Delsarte–Yudin bounds for 21 particles on the sphere S³ with the flat-topped repulsion exp(−r⁴)

N = 21 classical particles lie on the unit sphere in ℝ⁴, and r is the chord between two. The energy E sums exp(−r⁴) over all 210 pairs, and E₀ is its minimum. Particles may coincide.

Bounds are rounded outwards (lower ones down, upper ones up). Gaps and the slack on the trial come from the printed bounds, and shares of the slack are rounded so that they add up.

Write exp(−r⁴) as f(t), with t = x·y = 1 − r²/2. The zonal polynomials of S³ are P₁ = t, P₂ = (4t² − 1)/3, P₃ = 2t³ − t, P₄ = (16t⁴ − 12t² + 1)/5, P₅ = (16t⁵ − 16t³ + 3t)/3, … By the addition theorem, each structure factor S_k = 1 + (2/21) Σ_pairs P_k(t) is a sum of squares. For h = Σ c_k P_k,
E = 220.5 c₀ − 10.5 h(1) + Σ_pairs (f − h) + 10.5 Σ_(k≥1) c_k S_k,
so E₀ ≥ 220.5 c₀ − 10.5 h(1) if h ≤ f and c₁, c₂, … ≥ 0. Numerically f = 0.176 + 0.454 P₁ + 0.453 P₂ + 0.173 P₃ − 0.0856 P₄ − 0.138 P₅ − 0.0615 P₆ + … The negative P₄ term rules out h = f.

Linear programs find h, and interval arithmetic proves h ≤ f. The dual optimum (uncertified) gives a particle w partners at each contact point t, and its first negative S_k shows the least degree worth trying next.
degree | t (w) with w ≥ 0.01 | f(t) | lower bound | next S_k ≤ −0.002 (k ≤ 20) | seconds
1 | −0.05 (20) | 0.012 | 2.5 | S₂ = −5.6 | 0.03
2 | −1 (3.8), 0.171 (16.2) | 1×10⁻⁷, 0.064 | 10.90 | S₃ = −5.4 | 0.04
3 | −0.735 (5.4), 0.136 (13.5), 1 (1.1) | 6×10⁻⁶, 0.05, 1 | 18.72 | S₆ = −0.018 | 0.03
6 | −0.734 (5.4), 0.138 (13.5), 1 (1.1) | 6×10⁻⁶, 0.051, 1 | 18.72 | – | 0.03

The best of 300 descents puts the particles on 11 sites, to within r = 0.02: 10 sites holding 2 and 1 site holding 1. Pairs of sites lie at t = −0.782 (×3), −0.631 (×16), 0.109 (×12), 0.198 (×6), 0.214 (×12), 0.330 (×6). Its S_k start 0.00036, 0.0051, 0.35, 2.0, 4.9, 1.2. Its verified energy gives 18.72 ≤ E₀ ≤ 19.90. Random positions average 36.88, so the correlation energy (the amount that the upper bound saves) is 16.98. Relative to the correlation energy, the gap is 102% at degree 1, 53% at 2, 6.9% at 3 and 6.9% at 6.

A short certificate is exactly
h = 0.13252 + 0.3562 P₁ + 0.3575 P₂ + 0.1537 P₃,
with h ≤ f proved on 16 subintervals. It has h(1) = 0.99992 against f(1) = 1, so E₀ ≥ 18.72. Its slack on the trial is 1.18. From unrounded values, the S_k supply 49.9% of that, including S₃ (48.2%). The table shares out the rest, assigning the trial's pairs to the nearest local minimum of f − h.
t | P₁, P₂, P₃ | f | h | pairs | share of slack
−0.735 | −0.735, 0.387, −0.059 | 0.00001 | −0.00003 | 68 | 9.5%
0.136 | 0.136, −0.309, −0.131 | 0.05049 | 0.05048 | 132 | 40.5%
1 | 1, 1, 1 | 1.00000 | 0.99992 | 10 | 0.1%

The same h gives E₀ ≥ 0.06626N² − 0.49996N for every N.
N | lower | trial's sites × occupancy | upper
19 | 14.42 | 9×2 + 1×1 | 15.60
20 | 16.50 | 10×2 | 17.76
21 | 18.72 | 10×2 + 1×1 | 19.90
22 | 21.07 | 10×2 + 2×1 | 22.49
23 | 23.55 | 11×2 + 1×1 | 25.00

Must particles come close? If all pairs have r ≥ r₀, h ≤ f is only needed there, and degree 20 gives E ≥ 18.84 for r₀ = 0.1, E ≥ 19.20 for r₀ = 0.2 and E ≥ 19.94 for r₀ = 0.3. The last exceeds the upper bound, so every ground state has a pair with r < 0.3.